Order of two Bloch levels at Z in a tetragonal lattice with space group P4/mmm

A particle in the infinite continuum has H = −∇² + V, with

V = −0.4 C₁ − 0.5 C₂
C₁ = cos x + cos y
C₂ = cos x cos z + cos y cos z

The coordinates are the phases bᵢ·r of the cell's reciprocal basis, so ∇² = ∂x² + ∂y² + 0.25∂z², with energies in units of ħ²b₁²/2m. Reciprocal vectors G = (h, j, l) have integer entries, and |G|² = h² + j² + 0.25l².

At Bloch vector k = (0, 0, 1/2), sector A is even under (x, y, z) → (−x, y, z) and (−y, −x, z), and odd under (x, y, −z). Sector B is even under (−x, y, z), (−y, −x, z) and (x, y, −z). Bound their lowest levels, E_A and E_B, and Δ = E_B − E_A.

Bounds are rounded outwards (lower ones down, upper ones up). Percentages and bounds on Δ come from the printed numbers.

Term by term, V ≥ v = −(0.4×2 + 0.5×2) = −1.8.

Sector A has symmetrized waves of kinetic energy 0.0625, 0.5625, 1.0625, …, of which eleven are needed.

function | kinetic energy t | mean square
f₁ = sin(z/2) | 0.0625 | 1/2
f₂ = sin(3z/2) | 0.5625 | 1/2
f₃ = cos x sin(z/2) + cos y sin(z/2) | 1.0625 | 1/2
f₄ = cos x sin(3z/2) + cos y sin(3z/2) | 1.5625 | 1/2
f₅ = sin(5z/2) | 1.5625 | 1/2
f₆ = cos x cos y sin(z/2) | 2.0625 | 1/8
f₇ = cos x cos y sin(3z/2) | 2.5625 | 1/8
f₈ = cos x cos y sin(5z/2) | 3.5625 | 1/8
f₉ = cos 2x sin(z/2) + cos 2y sin(z/2) | 4.0625 | 1/2
f₁₀ = cos 2x sin(3z/2) + cos 2y sin(3z/2) | 4.5625 | 1/2
f₁₁ = cos 2x sin(5z/2) + cos 2y sin(5z/2) | 5.5625 | 1/2

C₁f₁ = f₃
C₂f₁ = −(1/2) f₃ + (1/2) f₄
Vf₁ = −0.15 f₃ − 0.25 f₄
C₁f₄ = f₂ + 2 f₇ + (1/2) f₁₀
C₂f₄ = (1/2) f₁ + (1/2) f₅ + f₆ + f₈ + (1/4) f₉ + (1/4) f₁₁
Vf₄ = −0.25 f₁ − 0.4 f₂ − 0.25 f₅ − 0.5 f₆ − 0.8 f₇ − 0.5 f₈ − 0.125 f₉ − 0.2 f₁₀ − 0.125 f₁₁

So f₁ has energy θ = 0.0625, and squared couplings (after normalization) w₃ = 0.15² = 0.0225 and w₄ = 0.25² = 0.0625. Orthogonal to f₁ and f₄, H ≥ t + v ≥ 0.5625 − 1.8 = −1.2375. So E = −1.3 is a lower bound if the Schur complement of H − E on f₁ and f₄ is nonnegative. Each other function lowers that by at most the product of its couplings over t + v − E, which leaves 1/2 × [[a, b], [b, c]], with
a = 1.3625 − 0.0225/0.5625 ≥ 1.322
c = 2.8625 − 0.16/0.0625 − 0.0625/1.0625 − 0.0625/1.5625 − 0.16/2.0625 − 0.0625/3.0625 − 0.015625/3.5625 − 0.04/4.0625 − 0.015625/5.0625 ≥ 0.088
b = −0.25
As a > 0 and ac ≥ b², E_A ≥ −1.3. From above, f₁ + u f₄ has energy (0.0625 − 0.5 u + 1.5625 u²)/(1 + u²), and u = 0.16 gives E_A ≤ 0.03.

Sector B starts at t = 0.0625, 0.5625, 1.0625, …, of which eight are needed.

function | t | mean square
g₁ = cos(z/2) | 0.0625 | 1/2
g₂ = cos(3z/2) | 0.5625 | 1/2
g₃ = cos x cos(z/2) + cos y cos(z/2) | 1.0625 | 1/2
g₄ = cos x cos(3z/2) + cos y cos(3z/2) | 1.5625 | 1/2
g₅ = cos x cos y cos(z/2) | 2.0625 | 1/8
g₆ = cos x cos y cos(3z/2) | 2.5625 | 1/8
g₇ = cos 2x cos(z/2) + cos 2y cos(z/2) | 4.0625 | 1/2
g₈ = cos 2x cos(3z/2) + cos 2y cos(3z/2) | 4.5625 | 1/2

C₁g₁ = g₃
C₂g₁ = (1/2) g₃ + (1/2) g₄
Vg₁ = −0.65 g₃ − 0.25 g₄
C₁g₃ = g₁ + 2 g₅ + (1/2) g₇
C₂g₃ = (1/2) g₁ + (1/2) g₂ + g₅ + g₆ + (1/4) g₇ + (1/4) g₈
Vg₃ = −0.65 g₁ − 0.25 g₂ − 1.3 g₅ − 0.5 g₆ − 0.325 g₇ − 0.125 g₈

Here θ = 0.0625, and w₃ = 0.65² = 0.4225 and w₄ = 0.25² = 0.0625. Keeping g₁ and g₃, with E = −1.28 below 0.5625 − 1.8:
a = 1.3425 − 0.0625/1.0425 ≥ 1.282
c = 2.3425 − 0.0625/0.0425 − 0.4225/1.5425 − 0.0625/2.0425 − 0.105625/3.5425 − 0.015625/4.0425 ≥ 0.533
b = −0.65
As a > 0 and ac ≥ b², E_B ≥ −1.28. From above, g₁ + u g₃ has energy (0.0625 − 1.3 u + 1.0625 u²)/(1 + u²), and u = 0.49 gives E_B ≤ −0.25.

So far −1.31 ≤ Δ ≤ 1.05, which leaves the order open. Now let P project on a sector's n functions of least kinetic energy, listed above or not. Ritz's upper bound ignores the rest. Schur's lower bound keeps the couplings to them, but lowers V to −1.8 among them. Aronszajn's lowers W = V + 1.8 ≥ 0 to WP(PWP)⁻¹PW, and also bounds the second level, which Temple's inequality needs.

sector | n | Ritz (upper) | Schur | Aronszajn | Temple | (upper − best lower)/splitting | time
A | 1 | 0.07 | −1.24 | −1.24 | no bound | 371% | 4 ms
A | 3 | 0.04 | −0.52 | −0.43 | no bound | 133% | 4 ms
A | 8 | −0.0356 | −0.0432 | −0.0423 | −0.0814 | 1.9% | 4 ms
A | 18 | −0.03983 | −0.03998 | −0.03997 | −0.04180 | 0.040% | 4 ms
A | 41 | −0.03993754 | −0.03993776 | −0.03993776 | −0.03994391 | 6.2×10⁻⁵% | 5 ms
B | 1 | 0.07 | −1.24 | −1.24 | no bound | 371% | 4 ms
B | 3 | −0.27 | −0.66 | −0.56 | −6.00 | 82% | 4 ms
B | 8 | −0.379 | −0.400 | −0.399 | −0.455 | 5.7% | 4 ms
B | 18 | −0.39302 | −0.39323 | −0.39322 | −0.39467 | 0.057% | 5 ms
B | 41 | −0.39318540 | −0.39318576 | −0.39318574 | −0.39319091 | 9.6×10⁻⁵% | 7 ms

Hence −0.35324820 ≤ Δ ≤ −0.35324764, and B is lower. Among all the levels at this k (uncertified), E_A is band 2 and E_B is band 1.

First-order perturbation theory gives Δ = 0, missing the splitting. Second order gives 0.0625 − 0.0225/1 − 0.0625/1.5 ≈ −0.0017 for A, which is provably too high, by about 11% of |Δ|. For B it gives 0.0625 − 0.4225/1 − 0.0625/1.5 ≈ −0.4017, which is provably too low, by about 2.4% of |Δ|.

Against E_B ≈ −0.39319, at n = 8 the Ritz value, −0.37973, is 0.01346 too high and the Schur bound, −0.39997, is 0.00678 too low. The omitted part of the state has mean kinetic energy 4.3 and mean potential −0.5 (uncertified), where the bound assumes −1.8. Giving every omitted function the least of their kinetic energies, 3.0625, makes the Schur bound −0.41528, which multiplies its error by 3.3.